Closed walks for free fermions on the infinite Lieb lattice

Each site has one fermion mode, and the number of particles is free. Letters name the sites of a cell, subscripts give the cell's coordinates, and H is the sum of h over all translations. Enclose the ground-state energy per cell, e₀, for
  (a) h = (−2a₀₀†b₀₀ − 2a₀₀†c₀₀ + b₀₀†a₁₀ + c₀₀†a₀₁ + h.c.) − a₀₀†a₀₀ + b₀₀†b₀₀ + c₀₀†c₀₀
  (b) h = (−3a₀₀†b₀₀ − 3a₀₀†c₀₀ − b₀₀†a₁₀ − c₀₀†a₀₁ + h.c.)
  (c) h = (−a₀₀†b₀₀ − a₀₀†c₀₀ − 2b₀₀†a₁₀ − 2c₀₀†a₀₁ + h.c.)
  (d) h = (−a₀₀†b₀₀ − a₀₀†c₀₀ − b₀₀†a₁₀ − c₀₀†a₀₁ + h.c.) + 2b₀₀†b₀₀ + 2c₀₀†c₀₀

Bounds, including intermediate ones, are rounded outwards (lower ones down, upper ones up). Percentages come from the rounded numbers as printed.

(a) Let T be the one-particle matrix, with traces per cell. Filling its negative levels gives e₀ = (tr T − S)/2, with S = tr |T|. S is bounded through the traces of powers of T, which are sums over closed walks. Here tr T = 1. Applied to each site's unit vector, T, T² and T³ give the nonzero amplitudes (with × marking repeats)
  site a: {−2 ×2, −1, 1 ×2}, {−2 ×4, 11}, {−24 ×2, −11, −2 ×6, 2 ×4, 4 ×6, 15 ×2}
  site b (and c, in another order): {−2, 1 ×2}, {−2 ×4, 1, 4, 6}, {−24, −2 ×7, 1, 4 ×4, 6, 15}
Their squared norms add up to tr T² = 11 + 2·6 = 23, tr T⁴ = 137 + 2·69 = 275 and tr T⁶ = 1859 + 2·930 = 3719. By Hölder's inequality, √((tr T²)³/tr T⁴) ≤ S ≤ √(n tr T²) for n sites. That is √(23³/275) ≤ S ≤ √(3·23), or 6.6515 ≤ S ≤ 8.3067.

By the rows' sums of absolute values, every level has a size x between 0 and 7. Sum over the levels a polynomial that is nonnegative there, and whose only odd power is x:
  (2x − 5)²(7 − x)(x + 12) = −4x⁴ + 411x² − 1805x + 2100, so S ≤ (−4·275 + 411·23 + 2100·3)/1805 ≤ 8.1181
  (x² − 5x + 5)²(x² + 10x + 30) = x⁶ − 35x⁴ + 575x² − 1250x + 750, so S ≤ (3719 − 35·275 + 575·23 + 750·3)/1250 = 7.6552
Finally, e₀ = (1 − S)/2.

Hence −3.3276 ≤ e₀ ≤ −2.8257, a gap of 15% of the upper bound's depth below the spectrum's mean (at 1/2). A grid of wavevectors gives −3.255 (uncertified).

(b) Here tr T = 0. Applied to each site's unit vector, T, T² and T³ give the nonzero amplitudes
  site a: {−3 ×2, −1 ×2}, {3 ×4, 20}, {−63 ×2, −29 ×2, −9 ×6, −3 ×6}
  site b (and c): {−3, −1}, {1, 3 ×4, 9, 10}, {−63, −29, −9 ×3, −3 ×3}
So tr T² = 20 + 2·10 = 40, tr T⁴ = 436 + 2·218 = 872 and tr T⁶ = 10160 + 2·5080 = 20320. By Hölder's inequality, √(40³/872) ≤ S ≤ √(3·40), or 8.5670 ≤ S ≤ 10.9545.

Now x ≤ 8:
  (2x − 7)²(8 − x)(x + 15) = −4x⁴ + 627x² − 3703x + 5880, so S ≤ (−4·872 + 627·40 + 5880·3)/3703 ≤ 10.5947
  (x² − 6x + 6)²(x² + 12x + 42) = x⁶ − 54x⁴ + 1188x² − 2592x + 1512, so S ≤ (20320 − 54·872 + 1188·40 + 1512·3)/2592 = 3161/324 ≤ 9.7562
Finally, e₀ = −S/2.

Hence −4.8781 ≤ e₀ ≤ −4.2835, a gap of 14% of the upper bound's depth below the spectrum's mean (at 0). A grid of wavevectors gives −4.418.

(c) Here tr T = 0. Applied to each site's unit vector, T, T² and T³ give the nonzero amplitudes
  site a: {−2 ×2, −1 ×2}, {2 ×4, 10}, {−22 ×2, −14 ×2, −4 ×6, −2 ×6}
  site b (and c): {−2, −1}, {1, 2 ×4, 4, 5}, {−22, −14, −4 ×3, −2 ×3}
So tr T² = 10 + 2·5 = 20, tr T⁴ = 116 + 2·58 = 232 and tr T⁶ = 1480 + 2·740 = 2960. By Hölder's inequality, √(20³/232) ≤ S ≤ √(3·20), or 5.8722 ≤ S ≤ 7.7460.

Now x ≤ 6:
  (2x − 5)²(6 − x)(x + 11) = −4x⁴ + 339x² − 1445x + 1650, so S ≤ (−4·232 + 339·20 + 1650·3)/1445 ≤ 7.4755
  (x² − 5x + 5)²(x² + 10x + 30) = x⁶ − 35x⁴ + 575x² − 1250x + 750, so S ≤ (2960 − 35·232 + 575·20 + 750·3)/1250 = 6.872
Finally, e₀ = −S/2.

Hence −3.436 ≤ e₀ ≤ −2.9361, a gap of 17% of the upper bound's depth below the spectrum's mean (at 0). A grid of wavevectors gives −3.089.

(d) Here tr T = 4. Applied to each site's unit vector, T, T² and T³ give the nonzero amplitudes
  site a: {−1 ×4}, {−2 ×4, 1 ×4, 4}, {−9 ×4, −1 ×12, 2 ×4, 8}
  site b (and c): {−1 ×2, 2}, {−2 ×2, 1 ×6, 6}, {−9 ×2, −1 ×6, 4 ×6, 16}
So tr T² = 4 + 2·6 = 16, tr T⁴ = 36 + 2·50 = 136 and tr T⁶ = 416 + 2·520 = 1456. By Hölder's inequality, √(16³/136) ≤ S ≤ √(3·16), or 5.4879 ≤ S ≤ 6.9283.

Now x ≤ 4:
  (x − 2)²(4 − x)(x + 8) = −x⁴ + 44x² − 144x + 128, so S ≤ (−136 + 44·16 + 128·3)/144 = 119/18 ≤ 6.6112
  (x² − 5x + 5)²(x² + 10x + 30) = x⁶ − 35x⁴ + 575x² − 1250x + 750, so S ≤ (1456 − 35·136 + 575·16 + 750·3)/1250 = 6.5168
  x(2x − 5)²(4 − x)(36x² + 324x + 845) = −144x⁶ + 4504x⁴ − 56325x² + 84500x, so S ≥ (144·1456 − 4504·136 + 56325·16)/84500 ≥ 5.8972
Finally, e₀ = (4 − S)/2.

Hence −1.2584 ≤ e₀ ≤ −0.9486, a gap of 11% of the upper bound's depth below the spectrum's mean (at 2). A grid of wavevectors gives −1.185.